Stacking of close-packed layers, with J₁, J₂, J₃, J₅ and K

An infinite stack of close-packed layers has each layer in position A, B or C, unlike the one below. Let σᵢ = +1 if the step to layer i is A→B, B→C or C→A, and −1 otherwise. The energy is the sum over i of w = −J₁σᵢ₋₁σᵢ − J₂σᵢ₋₂σᵢ − J₃σᵢ₋₃σᵢ − J₅σᵢ₋₅σᵢ − Kσᵢ₋₅σᵢ₋₄σᵢ₋₁σᵢ. Bound the least energy per layer, E₀, over all sequences, for (J₁, J₂, J₃, J₅, K) = (1, −1, −1, −2, 2) and (−1, −3, 2, 2, −1).

Call a layer h if its two neighbours have the same position, and c otherwise. Then σ changes sign exactly at the h layers, so the letters fix every term. A sequence is a walk v → v′ on 16 states, the last four symbols, and w(x) is the cost of appending x. For any function u, u(v′) − u(v) telescopes, so E₀ ≥ min [w + u(v′) − u(v)] over all steps. Any cycle's mean cost is an upper bound, and the best u reaches the minimum mean cycle.

For (1, −1, −1, −2, 2), no step is cheaper than appending c to ccch, so E₀ ≥ −1 − 1 − 1 − 2 − 2 = −7. Howard's policy iteration chooses one step p from each state, at first the cheapest. It keeps the best cycle, reroutes the states that miss it, and solves u(v) = w − (cycle mean) + u(v′) along p. The next round takes the steps of least w + u(v′). The table gives each round's p, after rerouting, and its u.

v | w(c) | w(h) | p₁ | u₁
cccc | 1 | −1 | h | 3
ccch | −7 | 7 | c | 0
cchc | −5 | 5 | c | 3
cchh | −1 | 1 | c | 13
chcc | −3 | 3 | c | 4
chch | −3 | 3 | c | 12
chhc | −1 | 1 | c | 10
chhh | −5 | 5 | c | 9
hccc | 1 | −1 | h | 3
hcch | 1 | −1 | c | 8
hchc | 3 | −3 | c | 11
hchh | −1 | 1 | c | 13
hhcc | 5 | −5 | h | 7
hhch | −3 | 3 | c | 12
hhhc | −1 | 1 | c | 10
hhhh | 3 | −3 | c | 17

Round 1: repeating (ccch) = 8H gives E₀ ≤ −4. Take u = u₁. Then no excess Δ = w + u(v′) − u(v) + 4 is negative:

v | u | Δ(c) | Δ(h)
cccc | 3 | 5 | 0
ccch | 0 | 0 | 24
cchc | 3 | 0 | 18
cchh | 13 | 0 | 1
chcc | 4 | 0 | 11
chch | 12 | 0 | 8
chhc | 10 | 0 | 7
chhh | 9 | 0 | 17
hccc | 3 | 5 | 0
hcch | 8 | 0 | 8
hchc | 11 | 0 | 2
hchh | 13 | 0 | 1
hhcc | 7 | 5 | 0
hhch | 12 | 0 | 8
hhhc | 10 | 0 | 7
hhhh | 17 | 0 | 1

Δ vanishes along ccch → cchc → chcc → hccc → ccch, which repeats (ccch), the polytype 8H with layers ABCABACB, so E₀ = (J₃ + J₅ − J₁ − 2K)/2 = −4. No other cycle ties. A cheapest fault, …(ccch) cccch (ccch)…, pays 5 on hccc → cccc. Now vary J₅ alone. As E₀ is concave, certificates at the crossings and limits (not shown) prove the whole table.

a ground state | E₀ | range
(h) = 2H | J₅ − 1 | J₅ ≤ −4
(ccch) = 8H | (J₅ − 6)/2 | −4 ≤ J₅ ≤ 0
(ch) = 4H | −3 | 0 ≤ J₅ ≤ 2
(c) = 3C | −1 − J₅ | J₅ ≥ 2

For (−1, −3, 2, 2, −1), no step is cheaper than appending h to cchc, so E₀ ≥ −1 − 3 − 2 − 2 − 1 = −9.

v | w(c) | w(h) | p₁ | u₁ | p₂ | u₂
cccc | 1 | −1 | h | 0 | h | 0
ccch | 3 | −3 | h | −2 | h | −2
cchc | 9 | −9 | h | −2 | h | −2
cchh | −5 | 5 | c | −2 | c | −2
chcc | 5 | −5 | h | −4 | h | −4
chch | −1 | 1 | h | 4 | h | 4
chhc | 5 | −5 | h | 0 | h | 0
chhh | −1 | 1 | c | 0 | h | −2
hccc | 3 | −3 | h | −2 | h | −2
hcch | −3 | 3 | c | −2 | c | −2
hchc | 3 | −3 | h | 4 | c | 2
hchh | −3 | 3 | c | 0 | c | 0
hhcc | −1 | 1 | c | 0 | c | 0
hhch | 1 | −1 | h | 2 | h | 2
hhhc | 7 | −7 | h | −2 | h | −2
hhhh | −7 | 7 | c | −6 | c | −6

Gaps are relative to the full range of the energy per layer, from the minimum to the maximum mean cycle, 10.
Round 1: repeating (hhc) = 9R gives E₀ ≤ −3. A worst step, chhh → hhhh, gives E₀ ≥ 1 − 6 = −5, a gap of 20%.
Round 2: repeating (hhc) = 9R gives E₀ ≤ −3. Take u = u₂. Then no excess Δ = w + u(v′) − u(v) + 3 is negative:

v | u | Δ(c) | Δ(h)
cccc | 0 | 4 | 0
ccch | −2 | 6 | 0
cchc | −2 | 10 | 0
cchh | −2 | 0 | 8
chcc | −4 | 10 | 0
chch | 4 | 0 | 0
chhc | 0 | 8 | 0
chhh | −2 | 2 | 0
hccc | −2 | 8 | 0
hcch | −2 | 0 | 6
hchc | 2 | 0 | 2
hchh | 0 | 0 | 4
hhcc | 0 | 0 | 2
hhch | 2 | 4 | 0
hhhc | −2 | 12 | 0
hhhh | −6 | 0 | 10

Δ vanishes along hchh → chhc → hhch → hchh, which repeats (chh), the polytype 9R with layers ABCBCACAB, so E₀ = (J₁ + J₂ − 3J₃ + J₅ + K)/3 = −3. The only other such cycle, (cchch) = 15R, shares no state with it, so there is no residual entropy. Now vary K alone.

a ground state | E₀ | range
(cchchhch) = 8H | (2K − 3)/2 | K ≤ −9/4
(cchch) = 15R | (3K − 12)/5 | −9/4 ≤ K ≤ −1
(chh) = 9R | (K − 8)/3 | −1 ≤ K ≤ −1/4
(ch) = 4H | −3 − K | K ≥ −1/4